Charge transfer with three strictly correlated electrons on 8 sites of a simple cubic lattice

A finite lattice model has three electrons, at most one per site. The sites are A (1,0,0), B (0,1,0), C (1,1,0), D (1,2,0), E (1,0,1), F (1,1,1), G (1,0,2), H (1,0,3). The Coulomb pair energy 60/r is rounded to w = 60, 42, 35, 30, 27, 24, 21, 20, 19, 18, 17 at squared distances r² = 1, 2, 3, 4, 5, 6, 8, 9, 10, 11, 13. For 0 ≤ x ≤ 0.8 the mean occupations are ρ = A 0.8 − x, B 0.3, C 0.5, D 0.4, E 0.4, F 0.3, G 0.3, H x. A plan is a mixture of configurations (lists of occupied sites) with these means, and V(x) is the least mean repulsion of any plan.

The pair energies are
   B  C  D  E  F  G  H
A 42 60 30 60 42 30 20
B    60 42 35 42 24 18
C       60 42 60 27 19
D          27 42 21 17
E             60 60 30
F                42 27
G                   60

Lower bounds. For a potential u on the sites, let c be the least of repulsion minus summed u over the 56 configurations. Averaging over a plan gives V(x) ≥ c + Σ u_i ρ_i(x), a line of slope u_H − u_A. Each u below is optimal at the stated x, and a configuration that attains c is in brackets.
1. At x = 0, u = (62, 46, 70, 34, 54, 51, 18, 0) has c = 126 − 159 = −33 (ABF) and Σuρ = 154.3 − 62x, so V ≥ 121.3 − 62x.
2. At x = 0.8, u = (0, 6, 25, 5, 4, 19, 19, 5) has c = 81 − 24 = 57 (ADG) and Σuρ = 29.3 + 5x, so V ≥ 86.3 + 5x.
3. Lines 1 and 2 cross at x ≈ 0.52, where u = (33, 38, 57, 32, 33, 48, 15, 0) has c = 114 − 113 = 1 (ADF) and Σuρ = 111.2 − 33x, so V ≥ 112.2 − 33x.
4. Lines 1 and 3 cross at x ≈ 0.31, where u = (49, 46, 67, 34, 57, 64, 31, 0) has c = 126 − 159 = −33 (ABF) and Σuρ = 151.4 − 49x, so V ≥ 118.4 − 49x.
5. Lines 2 and 3 cross at x ≈ 0.68, where u = (27, 33, 52, 32, 31, 46, 14, 0) has c = 81 − 73 = 8 (ADG) and Σuρ = 100.7 − 27x, so V ≥ 108.7 − 27x.
6. Lines 1 and 4 cross at x ≈ 0.22, where u = (52, 46, 70, 34, 57, 64, 31, 0) has c = 126 − 162 = −36 (ABF) and Σuρ = 155.3 − 52x, so V ≥ 119.3 − 52x.
7. Lines 3 and 4 cross at x ≈ 0.39, where u = (39, 41, 57, 29, 42, 54, 21, 0) has c = 126 − 134 = −8 (ABF) and Σuρ = 122.9 − 39x, so V ≥ 114.9 − 39x.
8. Lines 3 and 5 cross at x ≈ 0.58, where u = (31, 37, 56, 32, 31, 46, 14, 0) has c = 81 − 77 = 4 (ADG) and Σuρ = 107.1 − 31x, so V ≥ 111.1 − 31x.

Upper bounds. At both ends, and wherever the highest line changes, a plan attains it:
x = 0: 0.3 ACG + 0.2 ADE + 0.2 ADF + 0.2 BCE + 0.1 ABF costs 0.3·117 + 0.2·117 + 0.2·114 + 0.2·137 + 0.1·126 = 121.3.
Lines 1 and 6, x = 2/10 = 0.2: 0.2 ADF + 0.2 ADG + 0.2 BCE + 0.2 CEH + 0.1 ABF + 0.1 ACG costs 0.2·114 + 0.2·81 + 0.2·137 + 0.2·91 + 0.1·126 + 0.1·117 = 108.9.
Lines 6 and 4, x = 0.9/3 = 0.3: 0.3 CEH + 0.2 ADF + 0.2 ADG + 0.1 ABF + 0.1 BCE + 0.1 BCG costs 0.3·91 + 0.2·114 + 0.2·81 + 0.1·126 + 0.1·137 + 0.1·111 = 103.7.
Lines 4 and 7, x = 3.5/10 = 0.35: 0.35 CEH + 0.2 ADF + 0.15 ADG + 0.15 BCG + 0.1 ABF + 0.05 BDE costs 0.35·91 + 0.2·114 + 0.15·81 + 0.15·111 + 0.1·126 + 0.05·104 = 101.25.
Lines 7 and 3, x = 2.7/6 = 0.45: 0.35 CEH + 0.2 ADF + 0.15 ADG + 0.15 BCG + 0.1 BFH + 0.05 BDE costs 0.35·91 + 0.2·114 + 0.15·81 + 0.15·111 + 0.1·87 + 0.05·104 = 97.35.
Lines 3 and 8, x = 1.1/2 = 0.55: 0.25 ADG + 0.25 CEH + 0.2 CFH + 0.15 BDE + 0.1 BFH + 0.05 BCG costs 0.25·81 + 0.25·91 + 0.2·106 + 0.15·104 + 0.1·87 + 0.05·111 = 94.05.
Lines 8 and 5, x = 2.4/4 = 0.6: 0.3 CEH + 0.2 ADG + 0.2 CFH + 0.1 BDE + 0.1 BDG + 0.1 BFH costs 0.3·91 + 0.2·81 + 0.2·106 + 0.1·104 + 0.1·87 + 0.1·87 = 92.5.
Lines 5 and 2, x = 22.4/32 = 0.7: 0.4 CEH + 0.2 BDG + 0.1 ADG + 0.1 BFH + 0.1 CFH + 0.1 DFH costs 0.4·91 + 0.2·87 + 0.1·81 + 0.1·87 + 0.1·106 + 0.1·86 = 89.8.
x = 0.8: 0.4 CEH + 0.2 BDG + 0.2 DFH + 0.1 BFH + 0.1 CGH costs 0.4·91 + 0.2·87 + 0.2·86 + 0.1·87 + 0.1·106 = 90.3.
Mixing neighbouring plans attains it in between, so V is exact throughout. Its greatest sag below its end-to-end chord is 6.51, and relative to that the largest gap was 93% with 2 lines, 18% with 3, 9.1% with 4, 5.8% with 5 or 6 and 1.0% with 7.

At a kink two potentials are optimal, so their difference stops a combination of counts n from fluctuating:
x | slope | in every optimal plan
0.2 | −62 → −52 | 13n(FG) + 3n(E) − 10n(A) = 3, and also n(AE) = 1
0.3 | −52 → −49 | n(AC) = 1
0.35 | −49 → −39 | 2n(H) + n(BD) − n(E) = 1
0.45 | −39 → −33 | 3n(D) + 2n(CH) + n(B) − n(E) = 3
0.55 | −33 → −31 | 2n(DH) + n(BCG) = 3
0.6 | −31 → −27 | n(ABC) = 1
0.7 | −27 → 5 | n(GH) = 1
For any bias b between −27 and 5, V(x) − bx is least at x = 0.7.